One electron on the bare nuclei of C₂F₃NO (SMILES O=C=NC(F)(F)F)

The 7 nuclei of C₂F₃NO are fixed by this idealized Z-matrix, in bohr and degrees:
O1
C2 O1 2.2
N3 C2 2.2 O1 180
C4 N3 2.7 C2 110
F5 C4 2.55 N3 112 C2 60
F6 C4 2.55 N3 110 C2 180
F7 C4 2.55 N3 112 C2 −60
One nonrelativistic electron in ℝ³ has H = −½Δ − Σ Zᵢ/rᵢ in atomic units. We enclose the deepest levels of this ion, C₂F₃NO⁵³⁺.

Bounds are rounded outwards (lower ones down, upper ones up). Percentages come from the printed numbers.

Near a nucleus Z, the other 6 attract by Φ + U₁ + U₂ + …, where the multipole Uₗ has the angular mean square (Mₗrˡ)²/(2l+1), so M₁ is the field. Its 1s level should be near e = −Z²/2 − Φ. Distances are shown rounded, but all sums use them unrounded.
O1: Φ = 6/2.2 + 7/4.4 + 6/5.90 + 2×9/6.29 + 9/8.27 ≈ 9.286, so e ≈ −41.286. The fields, 1.2 from C2, 0.36 from N3, 0.23 from F5, 0.23 from F7 and 2 more, combine to M₁ = 2.25; M₂ = 0.706 and M₃ = 0.277.
C2: Φ = 8/2.2 + 7/2.2 + 6/4.02 + 2×9/4.94 + 9/6.21 ≈ 13.401, so e ≈ −31.401. The fields, 1.7 from O1, 1.4 from N3, 0.37 from C4, 0.37 from F5 and 2 more, combine to M₁ = 1.11; M₂ = 1.47 and M₃ = 0.065.
N3: Φ = 8/4.4 + 6/2.2 + 6/2.7 + 2×9/4.35 + 9/4.30 ≈ 12.995, so e ≈ −37.495. The fields, 1.2 from C2, 0.82 from C4, 0.49 from F6, 0.47 from F5 and 2 more, combine to M₁ = 2.12; M₂ = 0.684 and M₃ = 0.345.
C4: Φ = 8/5.90 + 6/4.02 + 7/2.7 + 3×9/2.55 ≈ 16.028, so e ≈ −34.028. The fields, 1.4 from F5, 1.4 from F6, 1.4 from F7, 0.96 from N3 and 2 more, combine to M₁ = 0.341; M₂ = 0.116 and M₃ = 0.576.
F5 and F7: Φ = 8/6.29 + 6/4.94 + 7/4.35 + 6/2.55 + 9/4.12 + 9/4.10 ≈ 10.828, so e ≈ −51.328. The fields at F5, 0.92 from C4, 0.54 from F7, 0.53 from F6, 0.37 from N3 and 2 more, combine to M₁ = 2.32; M₂ = 0.521 and M₃ = 0.146.
F6: Φ = 8/8.27 + 6/6.21 + 7/4.30 + 6/2.55 + 2×9/4.12 ≈ 10.278, so e ≈ −50.778. The fields, 0.92 from C4, 0.53 from F5, 0.53 from F7, 0.38 from N3 and 2 more, combine to M₁ = 2.34; M₂ = 0.558 and M₃ = 0.155.

Cutting space into disjoint balls and their exterior, with Neumann conditions, lowers every level. For a nucleus alone in a ball of radius d, the slopes of hydrogen's regular s and p solutions at Zd give floors, in units of Z²: F (d = 1) has its first two levels above −0.501×81 and −0.149×81; O (d = 0.7) has its first two levels above −0.503×64 and −0.181×64; N (d = 0.8) has its first two levels above −0.503×49 and −0.181×49; C (d = 0.7) has its first two levels above −0.522×36 and −0.203×36. In C4's ball the others attract by at most Σ Z/(distance − 0.7) ≈ 8/5.20 + 6/3.32 + 7/2 + 3×9/1.85, which rounds up to 21.5. The exterior's potential is harmonic, so it is lowest on some ball's surface. For each ball, here are that attraction, the floors under its first two levels, and the floor under the potential on its surface.
ball | others | first | second | surface
O1 | 11.5 | −43.7 | −23.1 | −23.0
C2 | 17.7 | −36.5 | −25.1 | −26.3
N3 | 17.4 | −42.1 | −26.3 | −26.2
C4 | 21.5 | −40.3 | −28.9 | −30.1
F5, F7 | 14.8 | −55.4 | −26.9 | −23.8
F6 | 14.1 | −54.7 | −26.2 | −23.1
So at most 7 levels lie under ρ = −30.1, set by C4's surface, and the ground energy is at least −55.4, against −1458 for the united atom.

With that count, Temple's lower bound lies about σ²/(−30.1 − e) under the energy of a trial function with variance σ². A plain 1s has σ² ≈ M₁²/Z² + 9M₂²/2Z⁴ + 45M₃²/Z⁶. The factor 1 + Σ Uₗ(1/(lZ²) + r/((l+1)Z)), over l ≤ L, cancels those multipoles and gains about 9M₁²/4Z⁴ + 15M₂²/2Z⁶ + 525M₃²/8Z⁸.
O1: σ² ≈ 2.25²/64 + 0.706²/910 + 0.277²/5825 ≈ 0.080, and with every remainder bounded it is at most 0.080, costing 0.080/11.2 = 0.0071. Polarizing gains 0.0028 + 1.4×10⁻⁵ + 3.0×10⁻⁷, and leaves σ² ≤ 0.00086, 8.4×10⁻⁵, 6.4×10⁻⁵ for L = 1, 2, 3.
C2: σ² ≈ 1.11²/36 + 1.47²/288 + 0.065²/1037 ≈ 0.042, and with every remainder bounded it is at most 0.043, costing 0.043/1.30 = 0.033. Polarizing gains 0.0021 + 0.00035 + 1.7×10⁻⁷, and leaves σ² ≤ 0.0082, 0.00025, 0.00025 for L = 1, 2, 3.
N3: σ² ≈ 2.12²/49 + 0.684²/534 + 0.345²/2614 ≈ 0.093, and with every remainder bounded it is at most 0.094, costing 0.094/7.40 = 0.013. Polarizing gains 0.0042 + 3.0×10⁻⁵ + 1.4×10⁻⁶, and leaves σ² ≤ 0.0011, 0.00021, 0.00015 for L = 1, 2, 3.
C4: σ² ≈ 0.341²/36 + 0.116²/288 + 0.576²/1037 ≈ 0.0036, and with every remainder bounded it is at most 0.0038, costing 0.0038/3.93 = 0.00097. Polarizing gains 0.00020 + 2.2×10⁻⁶ + 1.3×10⁻⁵, and leaves σ² ≤ 0.00044, 0.00039, 3.1×10⁻⁵ for L = 1, 2, 3.
F5 and F7: σ² ≈ 2.32²/81 + 0.521²/1458 + 0.146²/11810 ≈ 0.067, and with every remainder bounded it is at most 0.067, costing 0.067/21.2 = 0.0032. Polarizing gains 0.0018 + 3.8×10⁻⁶ + 3.2×10⁻⁸, and leaves σ² ≤ 0.00030, 2.9×10⁻⁵, 2.6×10⁻⁵ for L = 1, 2, 3.
F6: σ² ≈ 2.34²/81 + 0.558²/1458 + 0.155²/11810 ≈ 0.068, and with every remainder bounded it is at most 0.068, costing 0.068/20.7 = 0.0033. Polarizing gains 0.0019 + 4.4×10⁻⁶ + 3.7×10⁻⁸, and leaves σ² ≤ 0.00034, 3.0×10⁻⁵, 2.7×10⁻⁵ for L = 1, 2, 3.

Lehmann's method treats the 7 functions together: if (H−λ)(H−ρ) is negative on the span of m of them, m levels lie between λ and ρ. Terms between sites are bounded by Cauchy–Schwarz. This and Ritz's upper bounds take 0.9 s of interval arithmetic. The table has each level's enclosure without polarization, its widths before rounding as L grows, and the best enclosure.
level | near | L=0 | widths at L=1, 2, 3 | best | width/Φ
1 | F5/F7 | [−51.3313, −51.3280] | 1×10⁻⁵, 1×10⁻⁶, 1×10⁻⁶ | [−51.329945, −51.329943] | 2×10⁻⁵%
2 | F5/F7 | [−51.3313, −51.3280] | 1×10⁻⁵, 1×10⁻⁶, 1×10⁻⁶ | [−51.329945, −51.329943] | 2×10⁻⁵%
3 | F6 | [−50.7813, −50.7779] | 2×10⁻⁵, 1×10⁻⁶, 1×10⁻⁶ | [−50.779821, −50.779818] | 3×10⁻⁵%
4 | O1 | [−41.2935, −41.2862] | 8×10⁻⁵, 7×10⁻⁶, 5×10⁻⁶ | [−41.289088, −41.289082] | 6×10⁻⁵%
5 | N3 | [−37.508, −37.494] | 0.0001, 3×10⁻⁵, 2×10⁻⁵ | [−37.49912, −37.49909] | 0.0002%
6 | C4 | [−34.02941, −34.02843] | 0.0001, 0.0001, 8×10⁻⁶ | [−34.028666, −34.028656] | 6×10⁻⁵%
7 | C2 | [−31.434, −31.401] | 0.006, 0.0002, 0.0002 | [−31.4038, −31.4035] | 0.002%

F5 and F7, 4.10 apart, have an element of H − e of at most 2×10⁻⁹ between their functions. Levels 1 and 2 aren't resolved, and differ by at most 2.0×10⁻⁶. The F levels spread over at least 0.550, from F5/F7 up to F6. The C levels spread over at least 2.62, from C4 up to C2. To more digits N3's e is in [−37.4948512, −37.4948511], so level 5 lies between 0.00423 and 0.00427 below it. The balls' −55.4 was 7.9% too low.